Ground state of 14 particles with the Coulomb repulsion 1/r on a ring torus

14 identical classical particles lie on the torus (ρ − 1.25)² + z² = 1 (ρ is the distance from the z axis). Each of the 91 pairs adds v = 1/r, with r the straight-line distance. Enclose the lowest energy E₀ over all configurations.

Bounds are rounded outwards (lower ones down, upper ones up). Gaps come from the printed bounds.

The tangent in r² at r = 3.3 gives v ≥ 0.45454 − 0.013914r² (rounded outwards). All points lie in a ball of squared radius 5.0625, so Σ_pairs r² ≤ 992.25, and E₀ ≥ 27.55. A regular 14-gon at ρ = 2.25 has the distances 1.001, 1.952, 2.806, 3.518, 4.054, 4.387, 4.5. Unrounded, they give v = 0.99866, 0.51217, 0.35642, 0.28423, 0.24665, 0.22794, 0.22222, so E₀ ≤ 38.33.

The best of 600 numerical descents (point group D7d), with its particles grouped by place on the meridian, and with distances and energies from the unrounded positions:
particles | ρ | z | azimuths φ (°) | nearest r | Σv within
7 | 2.009 | 0.651 | 0 51 103 154 206 257 309 | 1.58 | 8.03054
7 | 2.009 | −0.651 | 26 77 129 180 231 283 334 | 1.58 | 8.03054
Pairs between rows add 19.11800. The total, verified and rounded up, gives E₀ ≤ 35.1791.

Let K(x, x′) = Σ_m K_m(s, s′) cos m(φ − φ′), s being the place on the meridian. If each K_m is a positive semidefinite form in a few functions of s, then Σ_ij K, with i = j included, is a sum of squares. Subtracting it and sharing the one-body terms among the pairs gives E₀ ≥ 91 min [v − 2K(x, x′) + W(x) + W(x′)] with W = −K(x, x)/13. With functions adapted to the trial configuration above, a semidefinite program picks K at sampled positions, and the minimum is then bounded rigorously on small cells that cover all positions. Its dual, the relaxed optimum, is a pair distribution that no configuration need have. The table gives its (uncertified) particle count and mean z in zones cut midway between the rows above, omitting zones with under 0.01 and merging neighbours whose means nearly coincide. Gaps are relative to 14a|v′(a)| = 8.86, with a = 1.58 the median nearest distance.
functions for m = 0, 1, … | relaxed optimum | lower bound | gap | seconds
4 2 1 | 14 at 0.01 | 31.42 | 42% | 4.5
4 3 2 1 1 | 7.01 at 0.6, 6.99 at −0.61 | 34.536 | 7.3% | 4.7
6 5 3 3 2 1 1 | 7 at 0.65, 7 at −0.65 | 35.1182 | 0.69% | 8.2
10 7 6 5 4 3 2 2 1 | 7 at 0.65, 7 at −0.65 | 35.1741 | 0.056% | 11

A harmonic costs nothing on a thin ring where its own sum vanishes. On the trial's first row of 7, the unrounded angles give Σ_ij cos m(φ − φ′) = 0, 0, 0, 0, 0, 0, 49, 0 for m = 1 to 8. Most of the best kernel's gap of 0.0050 is lost in passing from sampled positions to whole cells.

In all, 35.1741 ≤ E₀ ≤ 35.1791, a gap of 0.056% against the tangent's 86%.